A moment hierarchy for spins 1/2 on an icosidodecahedron with capped pentagons

All 42 sites have spin s = 1/2. H = Σ J Sᵢ·Sⱼ over 120 bonds:
J = 1 on the path 1–2–…–42, 1–3, 1–9, 1–23, 1–24, 2–4, 2–5, 2–8, 2–9, 3–16, 3–17, 3–23, 4–6, 4–15, 4–16, 5–7, 5–8, 6–13, 6–14, 6–15, 7–11, 7–12, 7–13, 8–10, 8–11, 9–24, 9–25, 10–25, 10–26, 11–26, 11–27, 12–27, 12–28, 13–28, 13–29, 14–19, 14–29, 15–18, 15–19, 16–18, 17–21, 17–22, 17–23, 18–20, 18–21, 19–29, 19–31, 20–31, 20–32, 21–32, 21–39, 22–38, 22–39, 23–38, 24–37, 24–38, 25–36, 25–37, 26–35, 26–36, 27–34, 27–35, 28–30, 28–34, 29–31, 30–33, 30–34, 31–33, 32–39, 32–40, 33–40, 33–42, 34–42, 35–42, 36–41, 36–42, 37–41, 38–41, 39–41, 40–42
It has 4.4×10¹² states and 120 site symmetries. Enclose its ground-state energy E₀.

Bounds are rounded outwards (lower ones down, upper ones up). Gaps and percentages come from the printed bounds.

Luttinger–Tisza. As a matrix, J + diag(μ) ⪰ 0 for μ = 2.19 on {1,5,10,12,14,16,20,22,30,35,37,40} and 2.66 on {2,3,4,6,7,8,9,11,13,15,17,18,19,21,23…29,31,32,33,34,36,38,39,41,42}. Then H + ½Σ μSᵢ² is a sum of squares, and E₀ ≥ −½Σ μ s(s+1) = −½(12×2.19×0.75 + 30×2.66×0.75) ≥ −39.780. With s² instead, unentangled states have ⟨H⟩ ≥ −13.260.

Or split H into solvable pieces and their symmetry images, and add up the minima. S(A) sums the spins on the sites A:
  0.25 S(1,2,3)² ≥ 0.25×(1/2)×(3/2) = 0.1875 [60 images]
  0.25 S(2,3,4)² ≥ 0.25×(1/2)×(3/2) = 0.1875 [20 images]
Pairs in several pieces get their full J: 2×0.5 = 1 on 1–2, 2–3 (and pairs equivalent by symmetry). Subtract the squares' s(s+1) terms, 60×0.75 = 45. So E₀ ≥ 60×0.1875 + 20×0.1875 − 45 = −30. Luttinger–Tisza's optimum would make 0.25 S(2,3,4)² ≈ 0.06, below its minimum.

Singlets on 1–23, 2–5, 3–16, 4–15, 6–14, 7–12, 8–10, 9–25, 11–27, 13–29, 17–21, 18–20, 19–31, 22–38, 24–37, 26–35, 28–30, 32–39, 33–40, 34–42, 36–41 give E₀ ≤ −21×0.75 = −15.75.

Matrix-product states of spin 0 keeping 10, 30, 100 and 300 multiplets (97 s) certify E₀ ≤ −20.243, −20.988, −21.518 and −21.752. From below, minimize ⟨H⟩ over moments that obey ⟨O†O⟩ ≥ 0 for O in a growing span of operators, and two commutator conditions that any ground state meets. Quadratics are Sᵢ·Sⱼ, Sᵢ×Sⱼ and the symmetric traceless tensors SᵢᵃSⱼᵇ. Gaps are relative to the best trial energy, −21.752:
  the identity and the 42 spins, which is Luttinger–Tisza with the best μ (16 moments, <0.1 s): E₀ ≥ −39.639, gap 82%
  + quadratics on the 120 bonds (220 moments, 0.3 s): E₀ ≥ −24.705, gap 14%
  + quadratics on 330 pairs within distance 2 (1213 moments, 4 s): E₀ ≥ −24.408, gap 12%
  + ⟨[H, Sᵢ·Sⱼ×Sₖ]⟩ = 0 on connected sites (1213 moments, 3 s): no gain at this precision
  + ⟨[O†, [H, O]]⟩ ≥ 0 on bonds (1213 moments, 4 s): E₀ ≥ −24.386, gap 12%
So −0.5807 ≤ E₀/42 ≤ −0.5179. Entanglement gains at least −13.26 + 21.752 = 8.492, and the enclosure's width, 2.634, is 31% of that.

The quadratics gain 15.231 in reaching −24.408. That bound barely changes without Sᵢ·Sⱼ, falls to −25.206 (5% of the gain lost) without Sᵢ×Sⱼ and barely changes without the tensors.

Uncertified mean ⟨Sᵢ·Sⱼ⟩ in the last relaxation (trial state in brackets), for 546 of the 861 pairs:
  distance 1: −0.221 (−0.192) on 60 pairs like 1–2, −0.185 (−0.170) on 60 pairs like 2–3
  distance 2: 0.123 (0.090) on 60 pairs like 1–4, −0.004 (−0.011) on 30 pairs like 1–5, 0.100 (0.071) on 60 pairs like 2–6, 0.008 (0.007) on 60 pairs like 2–11
  distance 3: −0.043 (−0.024) on 120 pairs like 1–6
  distance 4: 0.009 (−0.002) on 30 pairs like 1–12
  distance 5: −0.050 (−0.017) on 60 pairs like 1–28
  distance 6: 0.107 (0.032) on 6 pairs like 1–30
The pieces' gap of 38% arises as the trial state's unrounded correlations give 0.25 S(1,2,3)² ≈ 0.29 against 0.1875 and 0.25 S(2,3,4)² ≈ 0.31 against 0.1875.

With ⟨H⟩ at most the trial energy, quadratics and commutators certify that in any ground state ⟨Sᵢ·Sⱼ⟩, averaged over the 60 pairs like 2–3, is in [−0.234, −0.101], out of [−0.75, 0.25]. Likewise S(S+1) ≤ 30.7, so the total spin is at most 5.